Lehmann's bounds on three ¹A₁ levels of He₄⁶⁺ (triangle with a long tail, R = 1.25 bohr)

Two electrons move in the continuum around fixed nuclei: He(1), He(2) and He(3) form an equilateral triangle of side R, and He(4) is a distance 2R beyond He(3), on the line from the triangle's centre, where R = 1.25. In atomic units Ĥ = h₁ + h₂ + 1/r₁₂, with h = −∇²/2 − 2/r_He(1) − 2/r_He(2) − 2/r_He(3) − 2/r_He(4). Energies omit the nuclear repulsion, 3·4/1.25 + 4/2.5 + 2·4/3.637 ≈ 13.400. The point group is C2v, with He(1) at (0, 0.63, −1.17), He(2) at (0, −0.63, −1.17), He(3) at (0, 0, −0.08) and He(4) at (0, 0, 2.42). In the sector ¹A₁ (totally symmetric), the levels are E₀ ≤ E₁ ≤ …, with each multiplet counted once. Enclose the lowest few together.

Energy bounds are rounded outwards (lower ones and ρ down, upper ones up), and certified gaps are rounded up. Heights above E₀ and their percentages come from the printed bounds.

The states of h below −1.88 are counted by the eigenvalues above 1 of its Birman–Schwinger kernel. Expanding that in 1540 Sturmians, with a bound on the rest, shows that eigenvalue number 18 is at most 0.98, so there are only 17: 8×a₁ + 4×b₂ + 4×b₁ + a₂. Gaussian orbitals |i⟩ approximate those, and 5×a₁ + a₂ + 2×b₂ + 2×b₁ more allow for correlation. Bounds on their residuals prove h ≥ Σ eᵢ|i⟩⟨i| − 1.88(1 − P), where P projects on all 27. These are the main ones used below, with their radius about the centre of charge, their mean inverse distance from each kind of centre (which shows where they sit) and their e:

orbital | √⟨r²⟩ | ⟨1/r_He(1)⟩ | ⟨1/r_He(3)⟩ | ⟨1/r_He(4)⟩ | e
1a₁ | 1.11 | 1.30 | 1.45 | 0.32 | −6.601
2a₁ | 1.19 | 1.07 | 1.68 | 0.36 | −5.001
1b₂ | 1.47 | 1.51 | 0.81 | 0.28 | −4.855
3a₁ | 2.39 | 0.31 | 0.47 | 1.90 | −3.947
4a₁ | 2.0 | 0.60 | 0.74 | 0.51 | −3.058
5a₁ | 2.0 | 0.73 | 0.69 | 0.33 | −2.721

Without repulsion a configuration has its bare energy, the sum of its e. A state with an electron outside P is only known to lie above −6.601 − 1.88 = −8.481, a ceiling on every bound from these orbitals. Bazley's projection restores part of the repulsion: by Cauchy–Schwarz, 1/r₁₂ is at least the operator that is (Q r₁₂ Q)⁻¹ on a set Q of configurations and 0 elsewhere, so that replacement lowers every level.

Alone in Q, a configuration is lifted by 1/⟨r₁₂⟩, which is less than its true ⟨1/r₁₂⟩, while the others stay at their bare energies. The lowest few are:

sector | configuration | bare | ⟨r₁₂⟩ | bare + 1/⟨r₁₂⟩ | ⟨1/r₁₂⟩
¹A₁ | (1a₁)² | −6.601 − 6.601 = −13.202 | 1.089 | −12.28 | 1.19
¹A₁ | 1a₁ 2a₁ | −6.601 − 5.001 = −11.602 | 1.036 | −10.64 | 1.30
¹A₁ | 1a₁ 3a₁ | −6.601 − 3.947 = −10.548 | 3.082 | −10.22 | 0.366
¹A₁ | (2a₁)² | −5.001 − 5.001 = −10.002 | 1.361 | −9.27 | 1.04
¹A₁ | (1b₂)² | −4.855 − 4.855 = −9.710 | 1.332 | −8.96 | 1.07
¹A₁ | 1a₁ 4a₁ | −6.601 − 3.058 = −9.659 | 2.015 | −9.16 | 0.704
¹A₁ | 1a₁ 5a₁ | −6.601 − 2.721 = −9.322 | 1.817 | −8.77 | 0.716

That projection supplies a ρ ≤ Eₙ. Take the lowest n Ritz functions ψ of K correlated Gaussians, with upper bounds λ and residuals r = (Ĥ − λ)ψ. If their matrix of (Ĥ − x)(Ĥ − ρ) has k negative eigenvalues, then at least k levels lie between x and ρ, so Eₙ₋ₖ > x. That is Lehmann's bound. Even with half its kinetic energy, h is certified to stay above −9.4. So with T the electrons' kinetic energy and any s > 0, Ĥ + c ≥ (T + s)/2 for c = 18.8 + s/2. Dividing the product by Ĥ + c gives a weighted bound, in which (ρ + c)μ takes the place of ‖r‖² when x is near λ, for a certified μ ≥ 2⟨r|(T + s)⁻¹|r⟩. For comparison, "one by one" estimates the gap from applying that to single functions from the top down, each taking as its ρ the better of the result for the level above and Bazley's bound on it.

¹A₁ has 13·14/2 (a₁⊗a₁) + 6·7/2 (b₂⊗b₂) + 6·7/2 (b₁⊗b₁) + 2·3/2 (a₂⊗a₂) = 136 configurations. With Q made from the lowest orbitals:

orbitals | size of Q | E₀ ≥ | E₁ ≥ | E₂ ≥ | E₃ ≥
1 | 1 | −12.284 | −11.602 | −10.548 | −10.002
2 | 3 | −12.260 | −10.632 | −10.548 | −9.710
3 | 4 | −12.237 | −10.624 | −10.548 | −9.659
4 | 7 | −12.236 | −10.622 | −10.205 | −9.659
6 | 12 | −12.208 | −10.619 | −10.201 | −9.322
9 | 21 | −12.206 | −10.601 | −10.199 | −9.215
13 | 38 | −12.198 | −10.580 | −10.193 | −9.194
17 | 57 | −12.195 | −10.576 | −10.190 | −9.192
22 | 94 | −12.168 | −10.554 | −10.188 | −9.170
27 | 136 | −12.146 | −10.519 | −10.181 | −9.143

Take n = 3, ρ = −9.143, s = 5 and c = 21.3. In brackets is each Ritz value's gap to its weighted lower bound, with both rounded outwards:

K | λ₀ | λ₁ | λ₂ | seconds
12 | −12.037 (0.584) | −10.350 (2.137) | −9.977 (1.660) | 0.6
24 | −12.078 (0.158) | −10.419 (0.512) | −10.135 (0.677) | 1.3
48 | −12.093 (0.035) | −10.444 (0.109) | −10.159 (0.148) | 3.1
96 | −12.0964 (0.0062) | −10.450 (0.019) | −10.164 (0.024) | 11
192 | −12.09700 (0.00078) | −10.4508 (0.0026) | −10.1656 (0.0034) | 41
384 | −12.09707 (0.00011) | −10.45097 (0.00035) | −10.16574 (0.00051) | 170

At K = 384, the certified gaps compare with the estimates from the matrix's diagonal alone:

level | ‖r‖²/(ρ − λ) | unweighted gap | μ(ρ + c)/(ρ − λ) | weighted gap | one by one
E₀ | 0.190/2.95407 ≈ 0.064 | 0.065 | 2.54×10⁻⁵·12.157/2.95407 ≈ 0.00010 | 0.00011 | 0.00017
E₁ | 0.212/1.30797 ≈ 0.16 | 0.17 | 3.68×10⁻⁵·12.157/1.30797 ≈ 0.00034 | 0.00035 | 0.0014
E₂ | 0.273/1.02274 ≈ 0.27 | 0.27 | 4.27×10⁻⁵·12.157/1.02274 ≈ 0.00051 | 0.00051 | 0.00051

level | leading configurations (uncertified) | best enclosure | height above E₀
E₀ | (1a₁)² 98% | [−12.09718, −12.09707] | —
E₁ | 1a₁ 2a₁ 85%, 1a₁ 3a₁ 10% | [−10.45132, −10.45097] | [1.64575, 1.64621] (±0.014%)
E₂ | 1a₁ 3a₁ 88%, 1a₁ 2a₁ 9% | [−10.16625, −10.16574] | [1.93082, 1.93144] (±0.016%)